A parabolic quantum dot with Dresselhaus coupling in a magnetic field

An electron in the continuum plane has H = ½π² + 1.125r² + (1/3)(σ_xπ_x − σ_yπ_y) − 0.1σ_z, with π = p + 2(−y, x) for a field B = 4, Pauli matrices σ and ħ = m = e = 1. Enclose E, the lowest level with J = L_z − σ_z/2 = −3/2.

Bounds, including intermediate ones, are rounded outwards (lower ones down, upper ones up). Relative gaps and percentages come from the printed numbers.

The Fock–Darwin frequencies are Ω = √(2.25 + 4) = 2.5 and Ω ± B/2 = 4.5 and 0.5. With n₊ and n₋ circular quanta, L_z = n₊ − n₋ and the energy is 2.5 + 4.5n₊ + ½n₋ − 0.1σ_z. The coupling raises n₊ while turning ↓ to ↑, with the squared element (1/3·4.5)²(n₊ + 1)/2.5 = 0.9(n₊ + 1), and raises n₋ while turning ↑ to ↓, with (1/90)(n₋ + 1). The sector is a chain with energies aᵢ and bonds bᵢ from i to i + 1:
i | n₊, n₋, spin | aᵢ | bᵢ²
0 | 0, 1, ↑ | 2.9 | 1/45
1 | 0, 2, ↓ | 3.6 | 0.9
2 | 1, 2, ↑ | 7.9 | 1/30
3 | 1, 3, ↓ | 8.6 | 1.8
4 | 2, 3, ↑ | 12.9 | 2/45
5 | 2, 4, ↓ | 13.6 | 2.7
6 | 3, 4, ↑ | 17.9 | 1/18

Read as a gauge field, the coupling costs 1/9, and the diamagnetic inequality gives H ≥ 1.5 − 1/9 − 0.1 = 58/45. Completing a square on each mode instead leaves 2.5 + 0.1 − 0.2 for ↓ and 2.5 − 0.1 − 1/45 for ↑, so H ≥ 107/45.

Cutting the chain gives upper bounds. For lower bounds, Cauchy–Schwarz trades each bond b of the tail for shifts −w and −b²/w of its two sites. If the tail then stays above ε, there are at most as many levels below ε as negative pivots dᵢ = aᵢ − ε − bᵢ²/dᵢ₊₁.

Keep 3 sites, with w alternating between 0.006 and 0.18 from b₂ on. Site 3 becomes 8.6 − 0.18 − (1/30)/0.006 ≥ 2.864444, and site 4 becomes 12.9 − 0.006 − 1.8/0.18 ≥ 2.894000. Every two sites these rise by 3.1 and 0. At ε = 2.860375:
  d₂ = 5.039625 − 0.006 ≈ 5.033625
  d₁ = 0.739625 − 0.9/5.033625 ≈ 0.560827
  d₀ = 0.039625 − (1/45)/0.560827 ≈ 0.0000010
With no negative pivots, E ≥ 2.860375. The plain cut at ε = 2.860390 has
  d₂ = 5.03961
  d₁ = 0.73961 − 0.9/5.03961 ≈ 0.56102475
  d₀ = 0.03961 − (1/45)/0.56102475 ≈ −0.000000057
With one negative pivot, E ≤ 2.860390.

Keep 5 sites, with w alternating between 0.0043 and 0.18 from b₄ on. Site 5 becomes 13.6 − 0.18 − (2/45)/0.0043 ≥ 3.08408268733, and site 6 becomes 17.9 − 0.0043 − 2.7/0.18 ≥ 2.89570000000. Every two sites these rise by 2.4 and 0. At ε = 2.86037594904:
  d₄ = 10.03962405096 − 0.0043 ≈ 10.03532405
  d₃ = 5.73962405096 − 1.8/10.03532405 ≈ 5.560257646
  d₂ = 5.03962405096 − (1/30)/5.560257646 ≈ 5.03362912492
  d₁ = 0.73962405096 − 0.9/5.03362912492 ≈ 0.560826611247
  d₀ = 0.03962405096 − (1/45)/0.560826611247 ≈ 0.0000000000028
With no negative pivots, E ≥ 2.86037594904. The plain cut at ε = 2.86037594924 has
  d₄ = 10.03962405076
  d₃ = 5.73962405076 − 1.8/10.039624 ≈ 5.56033447
  d₂ = 5.03962405076 − (1/30)/5.56033447 ≈ 5.03362920755
  d₁ = 0.73962405076 − 0.9/5.03362920755 ≈ 0.560826613982
  d₀ = 0.03962405076 − (1/45)/0.560826613982 ≈ −0.0000000000040
With one negative pivot, E ≤ 2.86037594924.

In exact arithmetic, with gaps relative to the oscillator energy 2.5:
sites | first w | lower | upper | relative gap | seconds
1 | 0.04 | 2.859 | 2.901 | 0.017 | 0.03
2 | 0.18 | 2.8602 | 2.8696 | 0.0038 | 0.04
3 | 0.006 | 2.860375 | 2.860390 | 6.0e-6 | 0.04
4 | 0.18 | 2.86037594 | 2.86037639 | 1.8e-7 | 0.04
5 | 0.0043 | 2.86037594904 | 2.86037594924 | 8.0e-11 | 0.04

The eigenstate's weights on sites 0 to 4 are about 0.9318, 0.0658, 0.0023, 2.5e-6 and 4.5e-8 (uncertified). They give ⟨σ_z⟩ ≈ 0.868. Second-order perturbation theory from site 0 gives 2.9 − (1/45)/0.7 ≈ 2.86825, which is above the best upper bound by 0.31% of 2.5.

The lowest level at six values of J:
J | without the coupling | lower | upper
3/2 | 7.1 | 6.71556 | 6.71557
1/2 | 2.6 | 2.39990 | 2.39991
−1/2 | 2.4 | 2.37946 | 2.37947
−3/2 | 2.9 | 2.86037 | 2.86038
−5/2 | 3.4 | 3.34245 | 3.34246
−7/2 | 3.9 | 3.82552 | 3.82553
Of these, J = −1/2 is the lowest. Any other J has n₊ ≥ 2 or n₋ ≥ 4, so its quanta carry at least 2. Completing squares with a share 0.3 of that energy absorbs the coupling, and leaves at least 2.5 + 0.7·2 + min(0.1 − 0.2/0.3, −0.1 − (1/45)/0.3) ≥ 3.333, so J = −1/2 is the ground state.